An infinite trigonal-prismatic (1H) layer of HgBr₂, with a cell of 7.7 bohr and model ions

The sheet has two axes of 7.7 bohr at 120°, and each cell holds Hg at (0, 0, 0) and Br at (1/3, 2/3, 3.25), (1/3, 2/3, −3.25), given as two fractions of those axes and a height z in bohr. The atoms are clamped model ions, with Z = 2, r_c = 1 for Hg, and Z = 7, r_c = 0.8 for Br. They repel as point charges, and attract an electron by −Z[erf(2r/r_c + 2) + erf(2r/r_c − 2)]/2r. Electrons, N = 16 per cell, move in all of three-dimensional space with kinetic energy p²/2 and repulsion 1/r (atomic units). Bound the ground-state energy per cell, e, in the limit of large periodic supercells.

Bounds are rounded outwards (lower ones down, upper ones up). Gaps and percentages come from the printed numbers.

From below. Replace the repulsion by erf(r/s)/r with s = 1.4, which is smaller and has a positive Fourier transform. Its energy then lies above its tangent at any reference charge (Onsager). Neutralize each ion by Gaussian clouds ∝ exp(−r²/w²), with the charges Hg 2 (w = 3.2); Br 7 (w = 1.6). The electrons become independent, and a cloud of charge q adds q erf(r/√(w² + s²))/r to its ion's potential, which makes it short-ranged:

r | 0.4 | 0.8 | 2 | 3 | 4
Hg | 0.42 | −0.080 | −0.42 | −0.15 | −0.053
Br | 2.3 | −0.83 | −0.64 | −0.11 | −0.014

The constants per cell are −N/(s√π) = −6.448 for the electrons' self-energy, −21.256 for the clouds', and 0.695 from the leftover repulsions Σqq′ erfc(d/√(w² + w′² + s²))/d between sites at distance d. They come from these pairs, at unrounded d:

pair | d | number per cell | energy
Hg–Br | 5.507 | 6 | 0.651
Br–Br | 6.500 | 1 | 0.004
Hg–Hg | 7.700 | 3 | 0.034
Br–Br | 7.700 | 6 | 0.002
Hg–Br | 9.467 | 6 | 0.004
others | – | – | 0.0002

Neumann walls can only lower the levels, so cut space at a centred slab of thickness 16. Outside it the potential exceeds −0.0027, so nothing there lies below the Fermi level, −0.167. Each screened ion's potential is negative from the walls on, so adding its mirror images lowers the potential inside and makes it periodic. Those bands are certified with 3091 cosine and plane waves, where a Schur complement for the others costs 0.0094, and on 64 k-points, where concavity in k costs 0.037. With both allowances they sum to at least −5.275, and the occupied ones, with all but the farthest waves' part of that complement, are:

band | parity | near k = 0 | sampled range | electrons | energy
1 | even in z | −0.698 | −0.698 to −0.691 | 2 | −1.387
2 | odd in z | −0.689 | −0.689 to −0.684 | 2 | −1.371
3 | even in z | −0.267 | −0.267 to −0.256 | 2 | −0.521
4 | even in z | −0.180 | −0.230 to −0.180 | 2 | −0.443
5 | odd in z | −0.180 | −0.223 to −0.179 | 2 | −0.415
6 | even in z | −0.180 | −0.220 to −0.180 | 2 | −0.396
7 | odd in z | −0.168 | −0.198 to −0.168 | 2 | −0.364
8 | odd in z | −0.168 | −0.174 to −0.167 | 2 | −0.340
The energies total −5.237. Concavity, the farthest waves and rounding take off another 0.038.

From above. Take Bloch orbitals that vanish on the walls (2940 waves, periodic parts frozen around each of 16 k-points). Confining the electric field to the slab can only raise its energy (Thomson), which bounds the electrostatics by an Ewald sum over mirror images, whose cores only repel. The freezing damps exchange at separation r by no more than a factor 1 − (r/14)², and what lies beyond is negative and dropped.

trial state | kinetic | ions and Hartree ≤ | exchange ≤ | e ≤ | time
unpolarized | 8.847 | −31.181 | −4.965 | −27.29 | 15 s

The lower bound depends on the clouds as follows, each with its own s. The sums list the three constants in the order above, and gaps are relative to the trial state's exchange energy.

clouds | s | constants + bands | e ≥ | gap to −27.29, over 4.965 | time
points (w = 0) | 2.2 | −4.103 − 26.158 + 0.006 − 5.453 | −35.71 | 170% | 10 s
Hg 2 (w = 3.2); Br 7 (w = 1.6) | 1.4 | −6.448 − 21.256 + 0.695 − 5.275 | −32.29 | 101% | 10 s

At fixed clouds, s trades two losses, measured here in the best trial state: the dropped repulsion erfc(r/s)/r, mirror images included, and the energy of the density's fluctuations about its mean.

s | dropped repulsion | fluctuations | constants + bands | e ≥
0.63 | 0.419 | 9.73 | −14.329 − 24.034 + 0.519 − 1.320 | −39.17
0.98 | 1.01 | 5.00 | −9.211 − 22.910 + 0.580 − 2.298 | −33.84
1.4 | 2.02 | 2.73 | −6.448 − 21.256 + 0.695 − 5.275 | −32.29
1.8 | 3.20 | 1.72 | −5.015 − 19.586 + 0.855 − 9.049 | −32.80
2.1 | 4.17 | 1.28 | −4.299 − 18.363 + 1.018 − 12.070 | −33.72

The walls can also be moved in. The spreads are the electrons' uncertified rms z.

slab | potential outside ≥ | e ≥ (Neumann) | spread | e ≤ (Dirichlet) | spread
12 | −0.18 | −32.58 | some at the floor | −26.94 | 3.21
14 | −0.025 | −32.32 | 3.35 | −27.25 | 3.29
16 | −0.0027 | −32.29 | 3.33 | −27.29 | 3.32

So −32.29 ≤ e ≤ −27.29, a gap of 0.313 per electron. Per cell it is 101% of the trial exchange energy and 18% of the upper bound's size. Narrowing the slab to 12 costs 0.29 below and 0.35 above, and there the proved floor outside, which is not sharp, limits the Fermi level. At s = 1.4 the two losses make up 40.4% and 54.6% of the gap, and the band sum's allowances 0.9%, which leaves 4.1% for the rest.